Bounds on the magnetization curve of the mixed-spin (1/2, 3/2) Heisenberg antiferromagnet on the two-sublattice diamond lattice

Spins 1/2 (A sites) and 3/2 (B sites) sit on the infinite diamond lattice. Its 3D cell has two sites (A, B), and B(1,0,0) is B shifted by (1,0,0) cells. Each cell's four bonds are equivalent, with J = 1: A–B, A–B(1,0,0), A–B(0,1,0), A–B(0,0,−1).
H = Σ J Sᵢ·Sⱼ − h Σ Sᶻᵢ counts each bond once, with ħ = 1. Bound the ground-state energy per site e at every h ≥ 0, and the field h* at which all spins become polarized.

Decimal bounds and ranges are rounded outwards (lower ends down, upper ends up). Gaps come from the rounded bounds.

Let c be the mean of ⟨S·S⟩ over the bonds, and m that of ⟨Sᶻ⟩, which by site letter is m = (1/2)m(A) + (1/2)m(B). Then e = 2c − hm. A piece with total spin T has Tᶻ ≤ T, so any rising line under its levels, plotted against T, is an operator inequality in Tᶻ. Averaged over the piece's symmetry copies, it holds for these means in any state. S₁, S₂, … are a piece's spins as listed, and a sum of spins shares its letter with its quantum number.

The bond A–B has levels −5/4, 3/4 at T = 1, 2, so c ≥ max[−5/4, 2m(A) + 2m(B) − 13/4].
(a) On the four-arm star {A, B, B(1,0,0), B(0,1,0), B(0,0,−1)}, K = S₂+S₃+S₄+S₅ and T = S₁+K give S₁·K = (1/2)T(T+1) − (1/2)K(K+1) − 3/8. Its lowest level for each T is −1, −3/2, −2, −5/2, −3, −7/2, 3 at T = 1/2, 3/2, 5/2, 7/2, 9/2, 11/2, 13/2, and Tᶻ averages to m(A) + 4m(B). So
  4c ≥ max[−7/2, (13/2)m(A) + 26m(B) − 157/4].

Minimizing e under these, with c ≤ 3/4, |m(A)| ≤ 1/2 and |m(B)| ≤ 3/2, gives a broken line:
h | optimal c | optimal m(A), m(B) | e ≥
0 to 8 | −7/8 | −1/4, 23/16 | −7/4 − (19/32)h
above 8 | 3/4 | 1/2, 3/2 | 3/2 − h
As e is concave in h, and its slope is at least −1, only the corners need proof, each by a positive combination of the inequalities:
  h = 0: e = 2c ≥ −7/4
  h = 8: e = 2(c − 2m(A) − 2m(B)) ≥ −13/2

Trial states give upper bounds. In the cone state the spins have azimuth 0° at A, 180° at B in every cell, and one polar angle θ. So e ≤ −(3/2) sin²θ + (3/2) cos²θ − h cos θ, which is least at cos θ = (1/6)h, up to 1.
State 1 has A down and the rest up: c = −3/4 and m = 1/2, so e ≤ −3/2 − (1/2)h.
State 2 has all spins up: c = 3/4 and m = 1, so e ≤ 3/2 − h.

The pieces are added one at a time below. Gaps are relative to 1.500, the size of the trial energy at h = 0. The last column is what the inequalities allow once e is at most the trial energy, before that is rounded.
h | e ≥ from bonds | with (a) | e ≤ | gap | m over its saturated value
0 | −2.500 | −1.750 | −1.500 (state 1) | 17% | ≤ 0.63
2 | −3.500 | −2.938 | −2.500 (state 1) | 29% | 0.37 to 0.67
4 | −4.500 | −4.125 | −3.500 (state 1) | 42% | 0.43 to 0.75
6 | −5.500 | −5.313 | −4.500 (state 2) | 54% | 0.45 to 1.00

Above h = 8 the lower bound equals the polarized state's energy, so h* ≤ 8. The cone is lower than that state up to h = 6. Small tilts εu, with u = 3, −1 on A, B, do better. As Σ(uᵢ − uⱼ)² is 64, they change a cell's energy by ε²/2 times hΣSᵢuᵢ² − ΣJSᵢSⱼ(uᵢ − uⱼ)² = 6h − 48, which is negative for h < 8. So h* = 8 exactly.